A sum of squares for free fermions on a ring of eight sites

The c are fermion operators, and n = c†c. There are N particles. Enclose the lowest eigenvalue E₀ of
  H = −(c†₁c₂ + 2c†₁c₈ + c†₂c₃ + 3c†₃c₄ + 2c†₄c₅ + c†₅c₆ + c†₆c₇ + 3c†₇c₈ + h.c.); N = 5

Bounds are rounded outwards (lower ones down, upper ones up). Unless stated otherwise, percentages come from the rounded numbers as printed.

The aim is to write the energy as a constant plus squares A†A, whose means cannot be negative. H is unchanged by complex conjugation and the site permutation (1 5)(2 6)(3 7)(4 8). Average the ground state over the group that these generate, and write ≃ between operators that then have equal means. Then H ≃ −4c†₁c₂ − 8c†₁c₈ − 4c†₂c₃ − 12c†₃c₄. Take
  A₁ = 4c₁ − c₂ − c₆ + 6c₇ − 6c₈
    A₁†A₁ = 16n₁ + n₂ + n₆ + 36n₇ + 36n₈ − (4c†₁c₂ + 4c†₁c₆ − 24c†₁c₇ + 24c†₁c₈ − c†₂c₆ + 6c†₂c₇ − 6c†₂c₈ + 6c†₆c₇ − 6c†₆c₈ + 36c†₇c₈ + h.c.) ≃ 16n₁ + 2n₂ + 36n₃ + 36n₄ − 8c†₁c₂ − 8c†₁c₆ + 48c†₁c₇ − 48c†₁c₈ − 12c†₂c₃ + 12c†₂c₄ + 2c†₂c₆ − 12c†₂c₇ + 12c†₂c₈ − 72c†₃c₄
  A₂ = c₁ − 2c₂ + 2c₃ − c₅ + 2c₆ − c₇
    A₂†A₂ = n₁ + 4n₂ + 4n₃ + n₅ + 4n₆ + n₇ − (2c†₁c₂ − 2c†₁c₃ + c†₁c₅ − 2c†₁c₆ + c†₁c₇ + 4c†₂c₃ − 2c†₂c₅ + 4c†₂c₆ − 2c†₂c₇ + 2c†₃c₅ − 4c†₃c₆ + 2c†₃c₇ + 2c†₅c₆ − c†₅c₇ + 2c†₆c₇ + h.c.) ≃ 2n₁ + 8n₂ + 5n₃ − 8c†₁c₂ + 6c†₁c₃ − 2c†₁c₅ + 8c†₁c₆ − 6c†₁c₇ − 12c†₂c₃ − 8c†₂c₆ + 12c†₂c₇ − 4c†₃c₇
  A₃ = c†₂ + 6c†₃ + 6c†₄ + 4c†₅ + c†₆
    A₃†A₃ = 90 − n₂ − 36n₃ − 36n₄ − 16n₅ − n₆ − (6c†₂c₃ + 6c†₂c₄ + 4c†₂c₅ + c†₂c₆ + 36c†₃c₄ + 24c†₃c₅ + 6c†₃c₆ + 24c†₄c₅ + 6c†₄c₆ + 4c†₅c₆ + h.c.) ≃ 90 − 16n₁ − 2n₂ − 36n₃ − 36n₄ − 8c†₁c₂ − 8c†₁c₆ − 48c†₁c₇ − 48c†₁c₈ − 12c†₂c₃ − 12c†₂c₄ − 2c†₂c₆ − 12c†₂c₇ − 12c†₂c₈ − 72c†₃c₄
  A₄ = c†₁ + 2c†₂ + 2c†₃ − c†₅ − 2c†₆ − c†₇
    A₄†A₄ = 15 − n₁ − 4n₂ − 4n₃ − n₅ − 4n₆ − n₇ − (2c†₁c₂ + 2c†₁c₃ − c†₁c₅ − 2c†₁c₆ − c†₁c₇ + 4c†₂c₃ − 2c†₂c₅ − 4c†₂c₆ − 2c†₂c₇ − 2c†₃c₅ − 4c†₃c₆ − 2c†₃c₇ + 2c†₅c₆ + c†₅c₇ + 2c†₆c₇ + h.c.) ≃ 15 − 2n₁ − 8n₂ − 5n₃ − 8c†₁c₂ − 6c†₁c₃ + 2c†₁c₅ + 8c†₁c₆ + 6c†₁c₇ − 12c†₂c₃ + 8c†₂c₆ + 12c†₂c₇ + 4c†₃c₇
Let W = A₁†A₁ + A₂†A₂ + A₃†A₃ + A₄†A₄, and compare it with the energy term by term:
operator | coefficient in W | in 12H
c†₁c₂ | −8 − 8 − 8 − 8 = −32 | −48
c†₁c₈ | −48 − 48 = −96 | −96
c†₂c₃ | −12 − 12 − 12 − 12 = −48 | −48
c†₃c₄ | −72 − 72 = −144 | −144
n₁ | 16 + 2 − 16 − 2 = 0 | 0
c†₁c₆ | −8 + 8 − 8 + 8 = 0 | 0
c†₁c₇ | 48 − 6 − 48 + 6 = 0 | 0
n₂ | 2 + 8 − 2 − 8 = 0 | 0
c†₂c₆ | 2 − 8 − 2 + 8 = 0 | 0
c†₂c₇ | −12 + 12 − 12 + 12 = 0 | 0
c†₂c₈ | 12 − 12 = 0 | 0
c†₂c₄ | 12 − 12 = 0 | 0
n₃ | 36 + 5 − 36 − 5 = 0 | 0
n₄ | 36 − 36 = 0 | 0
c†₁c₃ | 6 − 6 = 0 | 0
c†₁c₅ | −2 + 2 = 0 | 0
c†₃c₇ | −4 + 4 = 0 | 0
1 | 90 + 15 = 105 | 0
So 12H ≃ W − 105 − 16c†₁c₂. As ⟨W⟩ ≥ 0 and products of n's have means in [0, 1] and the other terms in [−½, ½], E₀ ≥ (−105 − 8)/12 = −113/12 ≥ −9.4167.

For an upper bound, take the product (unnormalized; a ket lists its sites' occupations, and its own creation operators stand in the order of those sites):
  5|110⟩ + 4|101⟩ − 3|011⟩ on sites 1, 7 and 8, with ⟨c†₁c₈⟩ = 3/10, ⟨c†₇c₈⟩ = 2/5
  2|11100⟩ + 5|11010⟩ + 5|11001⟩ + 5|10110⟩ + 6|10101⟩ + 3|10011⟩ + 2|01110⟩ + 3|01101⟩ + 3|01011⟩ + 2|00111⟩ on sites 2, 3, 4, 5 and 6, with ⟨c†₂c₃⟩ = ⟨c†₄c₅⟩ = 37/150, ⟨c†₃c₄⟩ = ⟨c†₅c₆⟩ = 61/150
The blocks are created one after another. Between two of them, hopping has mean 0, and densities are independent. This gives −4·(3/10) − 6·(37/150) − 8·(61/150) − 6·(2/5) = −25/3 from the hopping. So ⟨H⟩ = −25/3 ≤ −8.3333.

Hence −9.4167 ≤ E₀ ≤ −8.3333, a gap of 13% of the energy that the trial state gains by hopping (8.333). Numerically (uncertified) E₀ ≈ −8.8643, so the lower bound has 51% of the slack. Of the unrounded lower bound's slack in the ground state, in shares rounded to add up, the squares in turn hold 10%, 12%, 9%, 9%, and the leftover terms 60%.